Anticommutation bounds for the Kitaev model in a field on a heptagonal prism

With Pauli matrices X, Y, Z on 14 sites, H is the sum of
−XᵢXⱼ on i–j = 1–7, 2–9, 3–10, 4–11, 5–12, 6–13, 8–14
−2YᵢYⱼ on i–j = 1–8, 2–3, 4–5, 6–7, 9–10, 11–12, 13–14
−2ZᵢZⱼ on i–j = 1–2, 3–4, 5–6, 7–14, 8–9, 10–11, 12–13
−Zᵢ on every site
Bound its lowest eigenvalue E₀.

Bounds, including those on the stars' eigenvalues, are rounded outwards (lower ones down, upper ones up). Percentages come from the printed bounds.

The 35 terms alone give E₀ ≥ −21×1 − 14×2 = −49. If strings P anticommute in pairs, (Σ cP)² = Σ c². Split H into such groups, and add up their minima:
  −X₁X₇ − 2Y₁Y₈ − 2Z₁Z₂ ≥ −3
  −X₂X₉ − 2Y₉Y₁₀ − 2Z₈Z₉ ≥ −3
  −X₃X₁₀ − 2Y₂Y₃ − 2Z₃Z₄ ≥ −3
  −X₄X₁₁ − 2Y₁₁Y₁₂ − 2Z₁₀Z₁₁ ≥ −3
  −X₅X₁₂ − 2Y₄Y₅ − 2Z₅Z₆ ≥ −3
  −X₆X₁₃ − 2Y₁₃Y₁₄ − 2Z₁₂Z₁₃ ≥ −3
  −X₈X₁₄ − Z₈ ≥ −√2
  −2Y₆Y₇ − 2Z₇Z₁₄ ≥ −√8
  the 13 terms left, one by one, ≥ −13
So E₀ ≥ −6×3 − √2 − √8 − 13×1 ≥ −35.243.

Halving some terms between two groups does better:
  −0.5X₁X₇ − Y₁Y₈ − 2Z₁Z₂ ≥ −√5.25
  −0.5X₁X₇ − Y₆Y₇ − Z₇ ≥ −1.5
  −0.5X₂X₉ − Y₂Y₃ − Z₂ ≥ −1.5
  −0.5X₂X₉ − Y₉Y₁₀ − 2Z₈Z₉ ≥ −√5.25
  −0.5X₃X₁₀ − Y₂Y₃ − Z₃ ≥ −1.5
  −0.5X₃X₁₀ − Y₉Y₁₀ − 2Z₁₀Z₁₁ ≥ −√5.25
  −0.5X₄X₁₁ − Y₄Y₅ − 2Z₃Z₄ ≥ −√5.25
  −0.5X₄X₁₁ − Y₁₁Y₁₂ − Z₁₁ ≥ −1.5
  −0.5X₅X₁₂ − Y₄Y₅ − 2Z₅Z₆ ≥ −√5.25
  −0.5X₅X₁₂ − Y₁₁Y₁₂ − 2Z₁₂Z₁₃ ≥ −√5.25
  −0.5X₆X₁₃ − Y₆Y₇ − Z₆ ≥ −1.5
  −0.5X₆X₁₃ − Y₁₃Y₁₄ − Z₁₃ ≥ −1.5
  −0.5X₈X₁₄ − Y₁Y₈ − Z₈ ≥ −1.5
  −0.5X₈X₁₄ − Y₁₃Y₁₄ − 2Z₇Z₁₄ ≥ −√5.25
  the 7 terms left, one by one, ≥ −7
So E₀ ≥ −7×√5.25 − 7×1.5 − 7×1 ≥ −33.540.

Or split H into stars, each with the field on a site and half of each of its bonds. Their lowest eigenvalues are at least −2.292 for {1…14}, so E₀ ≥ −32.088.

From above, take a stabilizer state with Z₁ = Z₂ = Z₃ = Z₄ = Z₅ = Z₆ = Z₇ = Z₈ = Z₉ = Z₁₀ = Z₁₁ = Z₁₂ = Z₁₃ = Z₁₄ = +1. Then Z₁Z₂ = Z₁·Z₂ = +1, Z₃Z₄ = Z₃·Z₄ = +1, Z₅Z₆ = Z₅·Z₆ = +1, Z₇Z₁₄ = Z₇·Z₁₄ = +1, Z₈Z₉ = Z₈·Z₉ = +1, Z₁₀Z₁₁ = Z₁₀·Z₁₁ = +1 and Z₁₂Z₁₃ = Z₁₂·Z₁₃ = +1. The other 14 terms average 0, as each anticommutes with one of these (X₁X₇ with Z₁, X₂X₉ with Z₂, X₃X₁₀ with Z₃, X₄X₁₁ with Z₄, X₅X₁₂ with Z₅, X₆X₁₃ with Z₆, X₈X₁₄ with Z₈, Y₁Y₈ with Z₁, …). So E₀ ≤ −7×2 − 14×1 = −28.

A Lanczos vector on 16,384 states certifies E₀ ≤ −30.90268. Relative to that upper bound, the groups are 8.5% off, the stars 3.8% and the stabilizer state 9.4%. A moment bound minimizes ⟨H⟩ requiring only ⟨O†O⟩ ≥ 0, for O in the span of 1 and:
  the 42 single Paulis (90 moments after symmetry): E₀ ≥ −35.827, 16% off
  the 35 terms, knowing only which anticommute (Lovász): E₀ ≥ −32.079, 3.8% off
  the terms, with their true products (290 moments): E₀ ≥ −31.263, 1.2% off
  + all strings on a site or bond (1296 moments, 1 s): E₀ ≥ −30.927, 0.079% off
  + products of touching terms (2054 moments, 4 s): E₀ ≥ −30.9068, 0.013% off

Uncertified means of each type of term:
term | Lovász | last relaxation | a ground state
XX | 0.218 | 0.165 | 0.164
YY | 0.436 | 0.331 | 0.330
ZZ | 0.873 | 0.868 | 0.868
Z | 0.873 | 0.927 | 0.928